A one-dimensional atom ABC with contact forces

The real line holds one particle A of mass 3 and charge −1, one particle B of mass 4 and charge −1 and a fixed centre C of charge 1. H = Σpᵢ²/2mᵢ + Σgᵢⱼδ(xᵢ − xⱼ) over three pairs (ħ = 1), with the charges' products g(AB) = 1, g(AC) = −1 and g(BC) = −1. Is ABC stable, and where is the bottom E of its spectrum?

Decimal bounds, including those on the margin of stability, are rounded outwards (lower ones down, upper ones up). Percentages come from the printed bounds.

A pair of reduced mass μ has the cusp exp(−κ|x|), with κ = −μg: κ(AB) = −1 × 12/7 = −12/7, κ(AC) = 1 × 3 = 3 and κ(BC) = 1 × 4 = 4. So AC is bound at −½ × 3 × 1 = −3/2 and BC is bound at −½ × 4 × 1 = −2.

Share each particle's kinetic energy equally among its attractive pairs (one for A, one for B), which then have reduced masses μ(AC) = 3 and μ(BC) = 4. Dropping the AB repulsion leaves E ≥ −Σμg²/2 = −7/2 = −3.5000.

Barta: E is at least the least Hψ/ψ of any positive ψ. The product ψ of the three cusps cancels every δ, and decays in each gap at the rate a = Σκ of the pairs spanning it. With vᵢ = −∂ᵢ ln ψ/mᵢ, the three orderings up to reflection have
ordering | a | v | Hψ/ψ = −Σ½mv² | probability
ABC | 9/7, 7 | −3/7, −10/7, 0 | −27/98 − 200/49 = −61/14 | 8/37
ACB | 9/7, 16/7 | −3/7, 0, 4/7 | −27/98 − 32/49 = −13/14 | 49/74
BAC | 16/7, 7 | −4/7, −11/7, 0 | −32/49 − 363/98 = −61/14 | 9/74
The least value, in ABC and BAC, proves E ≥ −61/14 ≥ −4.3572. The probabilities go as 1/Πa, and averaging gives E ≤ −1081/518 ≤ −2.0868.

The v need not be a gradient. Squaring ∂ᵢ + mᵢvᵢ proves E ≥ −max Σ½mv² whenever the separation speeds of two neighbours, before and after their exchange, add up to at least −2g: −2 for AB, 2 for AC and 2 for BC. The centre C keeps v = 0. The optimum rounds to this, with v reversed and negated in mirror images.
ordering | v | Σ½mv²
ABC | −0.17, −1.1, 0 | 2.46335
ACB | −0.74, 0, 0.9 | 2.4414
BAC | −0.19, −1.26, 0 | 2.4536
In ACB, for instance, AC has 0.74 + 1.26 = 2 with CAB and CB has 0.9 + 1.1 = 2 with ABC. Hence E ≥ −2.46335.

For an upper bound, let the rate in a gap depend freely on the two groups that it separates: a = 1.6 for A–BC, 2.9 for B–AC and 6.4 for C–AB.
ordering | probability, rounded to sum to 1 | v | Σ½mv² | contacts Σga
ABC | 0.2660 | −8/15, −1.2, 0 | 3.307 | 1.6 − 6.4 = −4.8
ACB | 0.5872 | −8/15, 0, 0.725 | 1.478 | −1.6 − 2.9 = −4.5
BAC | 0.1468 | −0.725, −7/6, 0 | 3.093 | 2.9 − 6.4 = −3.5
The unrounded entries give E ≤ −2.2314, and sums of 3, 8 and 24 such functions give −2.2627, −2.2974 and −2.3025 (0.71 s).

Against E ≤ −2.3025, relative gaps are 52% for shared kinetic energy, 89% for Barta and 6.5% for the unrounded v, whose bound is −2.4514 (8 ms). Dropping the AB repulsion lowers that to −3.500. Uncertified, the optimum's multipliers (and the trial state) give probability 0.449 (0.538) to ACB, 0.331 (0.302) to ABC and 0.220 (0.160) to BAC, while ⟨δ⟩ is 0.33 (0.73) for AB, 1.99 (1.90) for AC and 3.24 (3.43) for BC.

Thresholds are −2 for A + BC, −3/2 for B + AC and 0 for C + AB. So ABC is stable, by at least 0.3025 and at most 0.4514, against A + BC.